Building the Kantorovich potential of three electrons on 7 sites of a simple cubic lattice

A finite lattice model has three electrons, at most one per site. The sites are A (1,0,0), B (0,1,0), C (1,1,0), D (1,0,1), E (0,1,1), F (1,1,1), G (1,2,1). The Coulomb pair energy 120/r is rounded to w = 120, 85, 69, 60, 54 at squared distances r² = 1, 2, 3, 4, 5. The mean occupations are ρ = A 0.7, B 0.6, C 0.3, D 0.2, E 0.6, F 0.4, G 0.2. A plan is a mixture of configurations (lists of occupied sites) with these means, and V is the least mean repulsion of any plan. No quantum state with these occupations has less.

The pair energies are
   B   C   D   E   F   G
A 85 120 120  69  85  54
B    120  69 120  85  69
C         85  85 120  85
D             85 120  60
E                120  85
F                    120

Given any potential u on the sites, call a configuration's repulsion minus its sum of u its net energy. If c is the lowest of the 35 net energies, averaging gives V ≥ c + Σ u_i ρ_i. Start from the Hartree potential Σ_{j≠i} w_ij ρ_j, rounded: u = A 197, B 229, C 289, D 262, E 228, F 267, G 216. The lowest is CDG, with c = 230 − 289 − 262 − 216 = −537, so V ≥ −537 + 701.2 = 164.2.

If every lowest configuration has at most k electrons in a set S, but ρ(S) > k, raising u on S by δ gains δ(ρ(S) − k), until a fuller configuration ties. Each step scans many sets for an S with a large gain. It lists the configurations that are lowest, then one that ties with them soonest and its present net energy.
1. S = A has ρ = 0.7 but gets none from CDG. ACG has 1 there, at 259 − 197 − 289 − 216 = −443, so δ = 94. Now u = (291, 229, 289, 262, 228, 267, 216), c = −537, V ≥ 230.
2. S = BCEFG has ρ = 2.1 but gets 2 from ACG, CDG. CEG has 3 there, at 255 − 289 − 228 − 216 = −478, so δ = 59. Now u = (291, 288, 348, 262, 287, 326, 275), c = −655, V ≥ 235.9.
3. S = BE has ρ = 1.2 but gets at most 1 from ACG, CDG, CEG. BCE has 2 there, at 325 − 288 − 348 − 287 = −598, so δ = 57. Now u = (291, 345, 348, 262, 344, 326, 275), c = −712, V ≥ 247.3.
4. S = ABDEFG has ρ = 2.7 but gets 2 from BCE, CEG. ABF has 3 there, at 255 − 291 − 345 − 326 = −707, so δ = 5. Now u = (296, 350, 348, 267, 349, 331, 280), c = −722, V ≥ 250.8.
5. S = D has ρ = 0.2 but gets none from ABF, BCE, CEG. CDE has 1 there, at 255 − 348 − 267 − 349 = −709, so δ = 13. Now u = (296, 350, 348, 280, 349, 331, 280), c = −722, V ≥ 253.4.
6. S = ADEFG has ρ = 2.1 but gets at most 2 from ABF, BCE, CDE, CEG. AEG has 3 there, at 208 − 296 − 349 − 280 = −717, so δ = 5. Now u = (301, 350, 348, 285, 354, 336, 285), c = −732, V ≥ 253.9.
7. S = BE has ρ = 1.2 but gets 1 from ABF, AEG, CDE, CEG. ABE has 2 there, at 274 − 301 − 350 − 354 = −731, so δ = 1. Now u = (301, 351, 348, 285, 355, 336, 285), c = −733, V ≥ 254.1.

The lowest configurations can now be mixed into ρ, and such a plan attains the bound:
probability | configuration | repulsion | sum of u
0.4 | ABF | 85 + 85 + 85 = 255 | 988
0.2 | ABE | 85 + 69 + 120 = 274 | 1007
0.2 | CDE | 85 + 85 + 85 = 255 | 988
0.1 | AEG | 69 + 54 + 85 = 208 | 941
0.1 | CEG | 85 + 85 + 85 = 255 | 988
Hence V = 0.4·255 + 0.2·274 + 0.2·255 + 0.1·208 + 0.1·255 = 254.1, which is 96.4 below the mean field, Σ_{i<j} w_ij ρ_i ρ_j = 350.5. Relative to that 96.4, the gap was 93% initially, 19% after step 2, 3.4% after step 4 and 0.21% after step 6.

Since c doesn't depend on ρ, the same u is a tangent bound for every other density:
charge moved | tangent bound | exact | an optimal plan
0.1 from G to E | 254.1 + 0.1·70 = 261.1 | 262.6 | 0.3 ABE + 0.3 ABF + 0.2 CDE + 0.1 AEF + 0.1 CEG
0.2 from C to A | 254.1 − 0.2·47 = 244.7 | 251.3 | 0.4 ABF + 0.2 ABE + 0.2 AEG + 0.1 ADE + 0.1 CDE
0.4 from B to E | 254.1 + 0.4·4 = 255.7 | 261.7 | 0.4 AEF + 0.2 ABE + 0.2 CDE + 0.1 AEG + 0.1 CEG
0.4 from B to G | 254.1 − 0.4·66 = 227.7 | 239.7 | 0.3 AEG + 0.2 ABF + 0.2 AEF + 0.2 CDG + 0.1 CEG